Two coupled potential curves

(a) A particle on the line with two internal states has H = −d²/dx² + [[V₁, C], [C, V₂]] (ħ²/2m = 1), with V₁ = 4x² + x, V₂ = x² − 2x + 1 and C = 3. Enclose its lowest energy E₀.
(b) As in (a), with V₂ = x² − 4x + 1.

Bounds are rounded outwards (lower ones down, upper ones up). Gaps and percentages come from the rounded numbers as printed.

(a) Each channel obeys −d²/dx² ≥ W′ − W² with a W of its own. So with Uᵢ = Vᵢ + Wᵢ′ − Wᵢ², H ≥ E if U₁ > E and (U₁ − E)(U₂ − E) ≥ C² everywhere.

The uncoupled oscillators' W₁ = 2x + 1/4 and W₂ = x − 1 give the constants 31/16 and 1, so E₀ ≥ 47/32 − √((15/32)² + 9) > −1.568.

Take W₁ = 15x/8 − 1/8 and W₂ = 7x/8 − 3/8, and E = −37/30. Then
  U₁ − E = 31x²/64 + 47x/32 + 2969/960 = (31/64)(x + 47/31)² + 7363/3720
  U₂ − E = 15x²/64 − 43x/32 + 2849/960
  (U₁ − E)(U₂ − E) − C² = 465x⁴/4096 − 157x³/512 + 5797x²/30720 + 1559x/7680 + 164281/921600 = (x + 1/3)²[(465/4096)(x − 261/155)² + 313/2976] + (1/256)(x − 226/45)² + 16733/518400
so E₀ ≥ −37/30 > −1.234.

Upper bound. Put exp(−a(x − bᵢ)²/2) in channel i, with overlap exp(−a(b₁ − b₂)²/4). For a = 4/3, b₁ = 0 and b₂ = 1/3, the channels' energies are 2/3 + 3/2 = 13/6 and 2/3 + 3/8 + 4/9 = 107/72, and their coupling is 3e^(−1/27). So E₀ ≤ 263/144 − √((49/144)² + 9e^(−2/27)) < −1.084.

So −1.234 ≤ E₀ ≤ −1.084, a gap of 11% of the height above the lower adiabatic curve's minimum (1.40). Numerically (uncertified) E₀ ≈ −1.1494. On the same scale the lower bounds −1.568 and −1.234 miss it by 30% and 6.0%, and the upper by 4.7%.

(b) The uncoupled oscillators' W₁ = 2x + 1/4 and W₂ = x − 2 give the constants 31/16 and −2, so E₀ ≥ −1/32 − √((63/32)² + 9) > −3.620.

Take W₁ = W₂ = x/2 − 5/6, and E = −3. Then
  U₁ − E = 15x²/4 + 11x/6 + 101/36 = (15/4)(x + 11/45)² + 697/270
  U₂ − E = 3x²/4 − 19x/6 + 137/36
  (U₁ − E)(U₂ − E) − C² = 45x⁴/16 − 21x³/2 + 761x²/72 − 103x/54 + 2173/1296 = (45/16)x²(x − 28/15)² + (277/360)(x − 1030/831)² + 19729/39888
so E₀ ≥ −3.

For a = 1, b₁ = 2/3 and b₂ = 5/3, the channels' energies are 1/2 + 2 + 22/9 = 89/18 and 1/2 + 1/2 − 26/9 = −17/9, and their coupling is 3e^(−1/4). So E₀ ≤ 55/36 − √((41/12)² + 9e^(−1/2)) < −2.611.

So −3.000 ≤ E₀ ≤ −2.611, a gap of 47% of the height above the lower adiabatic curve's minimum (0.821). Numerically (uncertified) E₀ ≈ −2.6329. On the same scale the lower bounds −3.620 and −3.000 miss it by 120% and 45%, and the upper by 2.7%.